H₄³⁺ as a zigzag: a two-sided bound from Temple's inequality, with the next level bounded by Sturmians

An electron moves around these fixed nuclei, with positions (x, y, z) in bohr:
  1: charge 1 at (2.5, 0.86, 0)
  2: charge 1 at (1, −0.5, 0)
  3: charge 1 at (−1, 0.5, 0)
  4: charge 1 at (−2.5, −0.86, 0)
E is the ground-state energy. In atomic units, without the constant repulsion between the nuclei, H = −∇²/2 + V, where V is the sum over the nuclei of −(charge)/(distance from the nucleus). Write Δ for ∇².
A variational calculation with many Gaussians gives E ≈ −1.8448 (computed). It guides the search, but the proof does not rely on it. The task is to bound E from both sides, without a basis set. Proved bounds are rounded outwards at each step, and the window comes from the printed bounds.

Let E₁ be the next level among states that are even in z, as the lowest one is. On these states (H − E)(H − E₁) ≥ 0, as no level lies between. For a trial state with mean ⟨H⟩ < E₁ and variance σ² = ⟨H²⟩ − ⟨H⟩², that gives
  ⟨H⟩ − σ²/(E₁ − ⟨H⟩) ≤ E ≤ ⟨H⟩ (Temple's inequality).
E₁ may be replaced by a proved lower bound that is still above ⟨H⟩, but not by a variational estimate, which is too high. So first bound E₁ from below.

Let T = (k² − ∇²)/2. By the Birman–Schwinger principle, H has as many levels below −k²/2 as −kT⁻¹V has eigenvalues above k. For one nucleus of charge Z, that operator's eigenvalues are Z/n, and its eigenfunctions are the Sturmians of shell n, which are hydrogen-like orbitals that all have the exponent k. Keep the shells n ≤ N on each nucleus, and raise its other eigenvalues to Z/(N + 1). In the inner product ⟨f|T|g⟩, that gives
  −kT⁻¹V ≤ C + F,
where the number C is the sum of Z/(N + 1) over the nuclei, and F is the sum of Z(1/n − 1/(N + 1)) times the projection on each shell that is kept. F has finite rank, so its eigenvalues are those of a small matrix of the Sturmians' overlaps. These are polynomials times exponentials, such as (1 + kR) exp(−kR) for two 1s Sturmians a distance R apart. If C plus F's second largest eigenvalue on these states is at most k, then E₁ ≥ −k²/2. Each step tries one more shell on each group of nuclei, up to N = 3, and keeps the best if it gains enough. Here are the smallest such k, rounded up, as shells are added, where N is listed for the groups of nuclei {1, 4} and {2, 3}:
  N | size of the matrix | C | k | F's two largest eigenvalues | −k²/2, rounded down
  1, 1 | 4 | 2.000 | 2.52 | 0.526, 0.513 | −3.176
  2, 1 | 10 | 1.667 | 2.34 | 0.673, 0.671 | −2.738
  1, 2 | 10 | 1.667 | 2.33 | 0.700, 0.654 | −2.715 (kept)
  2, 2 | 16 | 1.333 | 2.06 | 0.778, 0.721 | −2.122 (kept)
  1, 3 | 22 | 1.500 | 2.25 | 0.815, 0.747 | −2.532
  3, 2 | 28 | 1.167 | 1.97 | 0.869, 0.802 | −1.941 (kept)
  2, 3 | 28 | 1.167 | 1.98 | 0.910, 0.811 | −1.961
  3, 3 | 40 | 1.000 | 1.89 | 1.014, 0.889 | −1.787 (kept)
At k = 1.89, the condition was verified in interval arithmetic, which proves E₁ ≥ −1.787.

Terms that are alike share a coefficient, and are written as sums:
  Σ is over all the nuclei
  Σ_A is over nuclei 1 and 4
  Σ_B is over nuclei 2 and 3
  Σ_K is over the pairs (1, 2) and (4, 3), 2.0 apart
  Σ_L is over the pair (2, 3), 2.2 apart
Inside a sum, a is the electron's distance from the first nucleus and b from the second. So |∇a| = 1 and Δa = 2/a, and c = ∇a·∇b is the cosine of the angle between the directions to the two nuclei. Also r² = x² + y² + z².

Now take ψ = P, with P a combination of Slater-like functions, so that Hψ = VP − ΔP/2. The variance is the mean square of Hψ/ψ − ⟨H⟩, the deviation of the local energy. The tables of regions show where that is large, but do not steer the search. Each round scans a fixed list of functions, with exponents and constants sized from the variational calculation, skipping any that are nearly combinations of those in use. Of the candidates that do not raise ⟨H⟩ too far, it keeps the one that gives the least σ². The others shown are sampled afterwards, favouring a low σ² or ⟨H⟩ but leaving out near-ties with the one kept. These rounds are only computed, and the last state is then treated rigorously.

Using the computed E, draw an exponent at random near 0.9√(−2E), and round it. Start with equal orbitals on all the nuclei, P = Σ(exp(−1.8a)).
Then ⟨H⟩ ≈ −1.596 and σ² ≈ 1.5. As ⟨H⟩ is above −1.787, this gives no lower bound yet.

Round 1. The variance comes from these regions:
  region | probability | share of σ² | mean deviation there
  within 1 of nucleus 1 or 4 | 31% | 49% | 0.5
  within 1 of nucleus 2 or 3 | 35% | 42% | 0.1
  in between | 32% | 9% | −0.6
  over 2 from every nucleus | 2% | under 0.5% | −0.5
Some of the candidates have these Laplacians:
  f = exp(−1.8√(5 + r²)), Δf = (3.24r²/(5 + r²) + 1.8r²/((5 + r²)√(5 + r²)) − 5.4/√(5 + r²)) exp(−1.8√(5 + r²)).
  f = Σ_A(exp(−6a)), Δf = Σ_A((36 − 12/a) exp(−6a)).
  f = Σ_K((a + b) exp(−0.9a − 0.9b)), Δf = Σ_K((2/a − 1.8(a + b)/a + 2/b − 1.8(a + b)/b − 3.6(1 + c) + 1.62(1 + c)(a + b)) exp(−0.9a − 0.9b)).
  f = Σ_K(exp(−0.9a − 1.8b)), Δf = Σ_K((−1.8/a − 3.6/b + 4.05 + 3.24c) exp(−0.9a − 1.8b)).
  f = Σ_K(exp(−1.8a)/(1 + b)), Δf = Σ_K((−3.6/(a(1 + b)) + 3.24/(1 + b) − 2/(b(1 + b)²) + 3.6c/(1 + b)² + 2/(1 + b)³) exp(−1.8a)).
With the coefficients that minimize σ² for each of the 89 candidates, the results include:
  function | its coefficient | ⟨H⟩ | σ²
  exp(−1.8√(5 + r²)) | 72 | −1.805 | 0.115
  Σ_A(exp(−6a)) | −0.21 | −1.620 | 1.03
  Σ_K((a + b) exp(−0.9a − 0.9b)) | 3.0 | −1.770 | 0.0533
  Σ_K(exp(−0.9a − 1.8b)) | 1.7 | −1.611 | 1.47
  Σ_K(exp(−1.8a)/(1 + b)) | no gain (meaning under about 1%)
Keep Σ_K((a + b) exp(−0.9a − 0.9b)). Rounded, P = Σ(exp(−1.8a)) + 3 Σ_K((a + b) exp(−0.9a − 0.9b)).
Then ⟨H⟩ ≈ −1.7701 and σ² ≈ 0.053. As ⟨H⟩ is above −1.787, this gives no lower bound yet.

Round 2. The variance comes from these regions:
  region | probability | share of σ² | mean deviation there
  within 1 of nucleus 1 or 4 | 20% | 15% | 0.14
  within 1 of nucleus 2 or 3 | 24% | 35% | −0.22
  in between | 49% | 46% | 0.04
  over 2 from every nucleus | 7% | 4% | 0.11
Some of the candidates have these Laplacians:
  f = Σ_L((a + b) exp(−0.9a − 0.9b)), Δf = Σ_L((2/a − 1.8(a + b)/a + 2/b − 1.8(a + b)/b − 3.6(1 + c) + 1.62(1 + c)(a + b)) exp(−0.9a − 0.9b)).
  f = Σ_A(exp(−3a)), Δf = Σ_A((9 − 6/a) exp(−3a)).
  f = Σ_L(exp(−0.9a − 0.9b)), Δf = Σ_L((−1.8/a − 1.8/b + 1.62(1 + c)) exp(−0.9a − 0.9b)).
  f = exp(−3√(5 + r²)), Δf = (9r²/(5 + r²) + 3r²/((5 + r²)√(5 + r²)) − 9/√(5 + r²)) exp(−3√(5 + r²)).
  f = x² exp(−3√(2 + r²)), Δf = (2 + 9r²x²/(2 + r²) + 3r²x²/((2 + r²)√(2 + r²)) − 21x²/√(2 + r²)) exp(−3√(2 + r²)).
With the coefficients that minimize σ² for each of the 88 candidates, the results include:
  function | its coefficient | ⟨H⟩ | σ²
  Σ_L((a + b) exp(−0.9a − 0.9b)) | 3.0 | −1.829 | 0.0271
  Σ_A(exp(−3a)) | −0.12 | −1.772 | 0.0511
  Σ_L(exp(−0.9a − 0.9b)) | 8.7 | −1.828 | 0.0222
  exp(−3√(5 + r²)) | 390 | −1.805 | 0.0383
  x² exp(−3√(2 + r²)) | no gain
Keep Σ_L(exp(−0.9a − 0.9b)). Rounded, P = Σ(exp(−1.8a)) + 3 Σ_K((a + b) exp(−0.9a − 0.9b)) + 9 Σ_L(exp(−0.9a − 0.9b)).
Then ⟨H⟩ ≈ −1.827 and σ² ≈ 0.023. Temple's correction is about 0.023/0.040 ≈ 0.58.

Round 3. The variance comes from these regions:
  region | probability | share of σ² | mean deviation there
  within 1 of nucleus 1 or 4 | 13% | 18% | 0.07
  within 1 of nucleus 2 or 3 | 32% | 38% | −0.09
  in between | 49% | 37% | 0.03
  over 2 from every nucleus | 6% | 7% | 0.08
Some of the candidates have these Laplacians:
  f = Σ_K((b² − a²) exp(−3b)), Δf = Σ_K((6a²/b − 18b − 9a² + 12ac + 9b²) exp(−3b)).
  f = Σ_K(exp(−0.36a − 1.44b)), Δf = Σ_K((−0.72/a − 2.88/b + 0.1296(17 + 8c)) exp(−0.36a − 1.44b)).
  f = Σ_K(ab exp(−1.5a − 1.5b)), Δf = Σ_K((2a/b + 2b/a − 6a − 6b + 2c + 4.5ab − 3ac − 3bc + 4.5abc) exp(−1.5a − 1.5b)).
  f = Σ_K(b exp(−1.8a)), Δf = Σ_K((2/b − 3.6b/a + 3.24b − 3.6c) exp(−1.8a)).
  f = Σ_K(exp(−0.9a − 0.9b)/(a + b)), Δf = Σ_K((−1.8/(a(a + b)) − 1.8/(b(a + b)) + 1.62(1 + c)/(a + b) − 2/(a(a + b)²) − 2/(b(a + b)²) + 3.6(1 + c)/(a + b)² + 4(1 + c)/(a + b)³) exp(−0.9a − 0.9b)).
  f = Σ_B(a² exp(−6a)), Δf = Σ_B((6 − 36a + 36a²) exp(−6a)).
With the coefficients that minimize σ² for each of the 87 candidates, the results include:
  function | its coefficient | ⟨H⟩ | σ²
  Σ_K((b² − a²) exp(−3b)) | no gain
  Σ_K(exp(−0.36a − 1.44b)) | 2.2 | −1.8366 | 0.0137
  Σ_K(ab exp(−1.5a − 1.5b)) | 2.6 | −1.8294 | 0.0208
  Σ_K(b exp(−1.8a)) | −0.21 | −1.8355 | 0.0158
  Σ_K(exp(−0.9a − 0.9b)/(a + b)) | 4.3 | −1.8318 | 0.0155
  Σ_B(a² exp(−6a)) | no gain
Keep Σ_K(exp(−0.36a − 1.44b)). Rounded, P = Σ(exp(−1.8a)) + 3.4 Σ_K((a + b) exp(−0.9a − 0.9b)) + 12 Σ_L(exp(−0.9a − 0.9b)) + 2 Σ_K(exp(−0.36a − 1.44b)).
Then ⟨H⟩ ≈ −1.836 and σ² ≈ 0.014. Temple's correction is about 0.014/0.049 ≈ 0.29.

Round 4. The variance comes from these regions:
  region | probability | share of σ² | mean deviation there
  within 1 of nucleus 1 or 4 | 10% | 17% | within ±0.005
  within 1 of nucleus 2 or 3 | 36% | 26% | −0.02
  in between | 48% | 49% | 0.01
  over 2 from every nucleus | 6% | 8% | 0.05
Some of the candidates have these Laplacians:
  f = Σ_B(a exp(−1.8a)), Δf = Σ_B((2/a − 7.2 + 3.24a) exp(−1.8a)).
  f = Σ_L(exp(−1.5a − 1.5b)), Δf = Σ_L((−3/a − 3/b + 4.5 + 4.5c) exp(−1.5a − 1.5b)).
With the coefficients that minimize σ² for each of the 86 candidates, the results include:
  function | its coefficient | ⟨H⟩ | σ²
  Σ_B(a exp(−1.8a)) | 0.84 | −1.8402 | 0.00838
  exp(−1.8√(5 + r²)) | 52 | −1.8423 | 0.00671
  Σ_K((b² − a²) exp(−3b)) | 0.064 | −1.8378 | 0.0113
  Σ_L((a + b) exp(−0.9a − 0.9b)) | 4.0 | −1.8427 | 0.00474
  Σ_L(exp(−1.5a − 1.5b)) | −26 | −1.8428 | 0.00490
Keep Σ_L((a + b) exp(−0.9a − 0.9b)). Rounded, P = Σ(exp(−1.8a)) + 2 Σ_K((a + b) exp(−0.9a − 0.9b)) + 6 Σ_L(exp(−0.9a − 0.9b)) + 3 Σ_K(exp(−0.36a − 1.44b)) + 4 Σ_L((a + b) exp(−0.9a − 0.9b)).
Then ⟨H⟩ ≈ −1.843 and σ² ≈ 0.0047. Temple's correction is about 0.0047/0.056 ≈ 0.084.

Round 5. The variance comes from these regions:
  region | probability | share of σ² | mean deviation there
  within 1 of nucleus 1 or 4 | 7% | 46% | −0.11
  within 1 of nucleus 2 or 3 | 38% | 16% | −0.016
  in between | 49% | 28% | 0.02
  over 2 from every nucleus | 6% | 10% | 0.08
Some of the candidates have these Laplacians:
  f = Σ_A(a³ exp(−1.8a)), Δf = Σ_A((12a − 14.4a² + 3.24a³) exp(−1.8a)).
  f = Σ_K((a + b)² exp(−0.9a − 0.9b)), Δf = Σ_K((4(a + b)/a − 1.8(a + b)²/a + 4(a + b)/b − 1.8(a + b)²/b + 4(1 + c) − 7.2(1 + c)(a + b) + 1.62(1 + c)(a + b)²) exp(−0.9a − 0.9b)).
  f = Σ_K(ab exp(−0.9a − 0.9b)), Δf = Σ_K((2a/b + 2b/a − 1.8a(2 + c) − 1.8b(2 + c) + 2c + 1.62ab(1 + c)) exp(−0.9a − 0.9b)).
  f = Σ_K((a − b) exp(−1.8a)), Δf = Σ_K((2/a − 2/b − 7.2 + 3.6b/a + 3.24a − 3.24b + 3.6c) exp(−1.8a)).
  f = Σ_K(exp(−3a − 3b)), Δf = Σ_K((−6/a − 6/b + 18 + 18c) exp(−3a − 3b)).
  f = Σ_B(a² exp(−1.8a)), Δf = Σ_B((6 − 10.8a + 3.24a²) exp(−1.8a)).
With the coefficients that minimize σ² for each of the 85 candidates, the results include:
  function | its coefficient | ⟨H⟩ | σ²
  Σ_A(a³ exp(−1.8a)) | −0.14 | −1.8435 | 0.00376
  Σ_K((a + b)² exp(−0.9a − 0.9b)) | −0.32 | −1.8441 | 0.00229
  Σ_K(ab exp(−0.9a − 0.9b)) | −1.8 | −1.8440 | 0.00250
  Σ_K((a − b) exp(−1.8a)) | 0.090 | −1.8427 | 0.00447
  Σ_K(exp(−3a − 3b)) | 17 | −1.8428 | 0.00449
  Σ_B(a² exp(−1.8a)) | −0.43 | −1.8433 | 0.00384
Keep Σ_K((a + b)² exp(−0.9a − 0.9b)). Rounded, P = Σ(exp(−1.8a)) + 3.1 Σ_K((a + b) exp(−0.9a − 0.9b)) + 6 Σ_L(exp(−0.9a − 0.9b)) + 2.7 Σ_K(exp(−0.36a − 1.44b)) + 4.5 Σ_L((a + b) exp(−0.9a − 0.9b)) − 0.3 Σ_K((a + b)² exp(−0.9a − 0.9b)).
Then ⟨H⟩ ≈ −1.844 and σ² ≈ 0.0023. Temple's correction is about 0.0023/0.057 ≈ 0.040.

Round 6. The variance comes from these regions:
  region | probability | share of σ² | mean deviation there
  within 1 of nucleus 1 or 4 | 8% | 43% | −0.04
  within 1 of nucleus 2 or 3 | 39% | 22% | −0.006
  in between | 48% | 32% | 0.013
  over 2 from every nucleus | 5% | 3% | −0.016
Some of the candidates have these Laplacians:
  f = y² exp(−1.8√(5 + r²))/(5 + r²), Δf = (2/(5 + r²) − 12.6y²/((5 + r²)√(5 + r²)) − 14y²/(5 + r²)² + 3.24r²y²/(5 + r²)² + 9r²y²/((5 + r²)²√(5 + r²)) + 8r²y²/(5 + r²)³) exp(−1.8√(5 + r²)).
  f = Σ_L((a − b) exp(−1.8a) + (b − a) exp(−1.8b)), Δf = Σ_L((2/a − 2/b − 7.2 + 3.6b/a + 3.24a − 3.24b + 3.6c) exp(−1.8a) + (−2/a + 2/b − 7.2 + 3.6a/b − 3.24a + 3.24b + 3.6c) exp(−1.8b)).
  f = Σ_K(b² exp(−1.8a)), Δf = Σ_K((6 − 3.6b²/a + 3.24b² − 7.2bc) exp(−1.8a)).
  f = z² exp(−1.8√(2 + r²))/(2 + r²), Δf = (2/(2 + r²) − 12.6z²/((2 + r²)√(2 + r²)) − 14z²/(2 + r²)² + 3.24r²z²/(2 + r²)² + 9r²z²/((2 + r²)²√(2 + r²)) + 8r²z²/(2 + r²)³) exp(−1.8√(2 + r²)).
  f = Σ_B(exp(−1.8a)/(3 + a)), Δf = Σ_B((−3.6/(a(3 + a)) + 3.24/(3 + a) − 2/(a(3 + a)²) + 3.6/(3 + a)² + 2/(3 + a)³) exp(−1.8a)).
With the coefficients that minimize σ² for each of the 84 candidates, the results include:
  function | its coefficient | ⟨H⟩ | σ²
  y² exp(−1.8√(5 + r²))/(5 + r²) | 27 | −1.84426 | 0.00197
  Σ_L((a − b) exp(−1.8a) + (b − a) exp(−1.8b)) | no gain
  Σ_K((a − b) exp(−1.8a)) | 0.13 | −1.84423 | 0.00166
  Σ_K(b² exp(−1.8a)) | −0.044 | −1.84403 | 0.00186
  z² exp(−1.8√(2 + r²))/(2 + r²) | −2.7 | −1.84418 | 0.00215
  Σ_B(exp(−1.8a)/(3 + a)) | 0.30 | −1.84408 | 0.00227
Keep Σ_K((a − b) exp(−1.8a)). Rounded, P = Σ(exp(−1.8a)) + 2.2 Σ_K((a + b) exp(−0.9a − 0.9b)) + 4 Σ_L(exp(−0.9a − 0.9b)) + 1.2 Σ_K(exp(−0.36a − 1.44b)) + 3.5 Σ_L((a + b) exp(−0.9a − 0.9b)) − 0.24 Σ_K((a + b)² exp(−0.9a − 0.9b)) + 0.13 Σ_K((a − b) exp(−1.8a)).
Then ⟨H⟩ ≈ −1.844 and σ² ≈ 0.0017. Temple's correction is about 0.0017/0.057 ≈ 0.030.

Round 7. The variance comes from these regions:
  region | probability | share of σ² | mean deviation there
  within 1 of nucleus 1 or 4 | 8% | 27% | −0.02
  within 1 of nucleus 2 or 3 | 39% | 22% | −0.012
  in between | 48% | 43% | 0.014
  over 2 from every nucleus | 5% | 8% | −0.02
Some of the candidates have these Laplacians:
  f = Σ_A(a exp(−3a)), Δf = Σ_A((2/a − 12 + 9a) exp(−3a)).
  f = Σ_B(exp(−1.8a)/(1 + a)), Δf = Σ_B((−3.6/(a(1 + a)) + 3.24/(1 + a) − 2/(a(1 + a)²) + 3.6/(1 + a)² + 2/(1 + a)³) exp(−1.8a)).
  f = Σ_K(exp(−0.9a − 0.9b)), Δf = Σ_K((−1.8/a − 1.8/b + 1.62(1 + c)) exp(−0.9a − 0.9b)).
With the coefficients that minimize σ² for each of the 83 candidates, the results include:
  function | its coefficient | ⟨H⟩ | σ²
  Σ_L((a − b) exp(−1.8a) + (b − a) exp(−1.8b)) | 0.15 | −1.84441 | 0.00103
  Σ_A(exp(−6a)) | 0.012 | −1.84423 | 0.00165
  Σ_A(a exp(−3a)) | no gain
  Σ_B(exp(−1.8a)/(1 + a)) | −0.20 | −1.84437 | 0.00109
  Σ_K(exp(−0.9a − 0.9b)) | 1.1 | −1.84431 | 0.00137
  Σ_L(exp(−1.8b)/(1 + a) + exp(−1.8a)/(1 + b)) | −1.1 | −1.84429 | 0.00151
Keep Σ_L((a − b) exp(−1.8a) + (b − a) exp(−1.8b)). Rounded, P = Σ(exp(−1.8a)) + 1.1 Σ_K((a + b) exp(−0.9a − 0.9b)) + 2 Σ_L(exp(−0.9a − 0.9b)) + 1.4 Σ_K(exp(−0.36a − 1.44b)) + 2.4 Σ_L((a + b) exp(−0.9a − 0.9b)) − 0.1 Σ_K((a + b)² exp(−0.9a − 0.9b)) + 0.19 Σ_K((a − b) exp(−1.8a)) + 0.152 Σ_L((a − b) exp(−1.8a) + (b − a) exp(−1.8b)).
Then ⟨H⟩ ≈ −1.844 and σ² ≈ 0.0011. Temple's correction is about 0.0011/0.057 ≈ 0.019.
One more round still finds a gain, but only seven rounds were planned, so stop here.

For the last state kept, integration with interval arithmetic on boxes, with separate bounds at the nuclei and far away, gives −1.8448 ≤ ⟨H⟩ ≤ −1.8440 and σ² ≤ 0.00108. Temple's correction is at most 0.00108/0.0570 ≤ 0.0190, which proves −1.8638 ≤ E ≤ −1.8440, a window of 0.020.